Heat-bath dynamics of the paths of a 3-state Markov chain

A doubly infinite sequence of the letters a, b, c is a stationary Markov chain, whose transition matrix is [[2,2,1], [3,0,2], [3,0,2]]/5. At rate 1 each site is redrawn given all the others. Bound the generator's gap Δ in equilibrium.

All bounds are rounded outwards (lower ones down, upper ones up). The percentage width comes from the printed bounds, as does the percentage after “at least”, which is rounded down.

Minus the generator is H = Σhᵢ, with projectors hᵢ = 1 − (conditional average over site i). In each context, with a dot for that site, the odds of a:b:c are
4:6:3 in a·a
1:2:1 in a·c
1:0:1 in b·a c·a
3:0:4 in b·c c·c
Elsewhere its value is forced.
The moves connect all fillings of 2 or more sites, so only constants are invariant.

Path coupling gives Δ ≥ κ if a one-site difference between two copies always heals faster, by κ, than it spreads. The same update rule extends to forbidden configurations, so the copies may pass through those. The difference heals at rate 1, and spreads at the total variation by which it shifts a neighbour's law. When the site beyond is a, b, c, that is:
difference | left | right | worst total
a/b | 9/13, 1/2, 1/2 | 6/13, 0, 1/2 | 31/26
a/c | 3/52, 1/14, 1/14 | 6/13, 0, 1/2 | 4/7
b/c | 3/4, 4/7, 4/7 | 0, 0, 0 | 3/4
So κ = 1 − 31/26 = −5/26, which fails.

H² is H plus anticommutators, and only nearby ones can be negative. They obey {hᵢ,hⱼ} ≥ −c(hᵢ + hⱼ), with c the largest canonical correlation below 1 between the two sites, given the rest. The leading cases, one for each nonzero value:
context | joint weights | c²
a··a | [[4,6,3], [6,0,6], [3,0,3]] | 0.3351
a··c | [[4,8,4], [6,0,8], [3,0,4]] | 0.3647
b··a | [[4,6,3], [0,0,0], [4,0,4]] | 1/4
b··c | [[3,6,3], [0,0,0], [3,0,4]] | 107/392
So c ≤ 0.604: H² ≥ (1 − 2c)H has coefficient −0.208 and fails.

The transfer matrix on a, b, c is [[2,2,1], [3,0,2], [3,0,2]]/5. From (5x + 1)x(x − 1) = 0 its top eigenvalue is 1, with left vector (5, 2, 3) and right (1, 1, 1). So P(aa) = 1/5, P(ab) = 1/5, P(ac) = 1/10, P(ba) = 3/25, P(bc) = 2/25, P(ca) = 9/50, P(cc) = 3/25.

Upper bounds. A test function Σₓe^(ikx)uₓ gives Δ ≤ f/S, its Dirichlet form over its variance, per site. Below, [w] is 1 where the string w occurs and 0 elsewhere. For u = [a] − [b] at k = π, f sums probability × rate × |change|² over one direction of each move that contributes: (b→a)a 3/25 × 4/13 × 4; (b→a)c 2/25 × 1/4 × 4; a(c→a)a 3/50 × 4/13 × 1; a(c→a)c 1/25 × 1/4 × 1; a(c→b)a 3/50 × 6/13 × 1; a(c→b)c 1/25 × 1/2 × 1; b(c→a)a 6/125 × 1/2 × 1; b(c→a)c 4/125 × 3/7 × 1; c(c→a)a 9/125 × 1/2 × 1; c(c→a)c 6/125 × 3/7 × 1. S is the Fourier sum of the covariances at all distances. The best few distinct bounds from each length of string, with k the best multiple of π/2 or π/3 for each u:
u | mean | covariance at distance 0, 1, … | k | S | f | Δ ≤
[a] | 1/2 | 1/4, −1/20, 1/100 | π | 3/8 | 327/1820 | 218/455
[b] | 1/5 | 4/25, −1/25, 1/125 | π | 13/50 | 34/325 | 68/169
[c] | 3/10 | 21/100, 3/100, −3/500 | 0 | 13/50 | 1551/9100 | 0.656
[a] − [b] | 3/10 | 61/100, −21/100, 21/500 | π | 227/200 | 3623/9100 | 0.351
[ab] | 1/5 | 4/25, −1/25, 1/125 | π | 13/50 | 34/325 | 68/169
[ba] | 3/25 | 66/625, −9/625, 9/625 | π | 213/1250 | 0.1023 | 0.601
[aba] | 3/25 | 66/625, −9/625, 9/625 | π | 213/1250 | 0.1023 | 0.601
[bab] | 6/125 | 714/15625, −36/15625, 144/15625 | π | 0.074496 | 198/3125 | 165/194
Optimizing u on 2, 3, 4, 5, 6 sites (4, 10, 24, 58, 140 parameters, 0.1 s) gives Δ ≤ 0.339, 0.32715, 0.326992, 0.326989, 0.326988 at k = π.

Lower bounds. Let εₘ be the least nonzero level of m consecutive terms with the worst fixed boundary. Terms more than 1 apart commute, so their products are ≥ 0, and ‖h‖ ≤ 1. Squaring the block and adding its translates, as Knabe did, then gives Δ ≥ (mεₘ − 1)/(m − 1). Gosset and Mozgunov's weights j(m + 1 − j) on the terms give (28/27)(ε₆ − 3/28) at m = 6. A semidefinite program also finds a γ for which H² − γH splits into positive m-term pieces and positive distant products, so Δ ≥ γ.
m | largest matrix | εₘ ≥ | that boundary | Knabe | Gosset–Mozgunov | unknowns in the program | γ | seconds
2 | 7 | 0.3960 | a…c | none | none | 10 | 0.183 | 0.04
3 | 17 | 0.3688 | a…c | 0.0532 | 0.0955 | 87 | 0.3228 | 0.06
4 | 41 | 0.3545 | a…c | 0.139 | 0.183 | 577 | 0.326971 | 0.2
5 | 99 | 0.3467 | a…c | 0.183 | 0.222 | – | not run | 0.02
6 | 239 | 0.3418 | a…c | 0.210 | 0.243 | – | not run | 0.1

So 0.326971 ≤ Δ ≤ 0.326988, a width of 0.0052% of the upper bound. The level ε₆ exceeds Δ by at least 4.5%.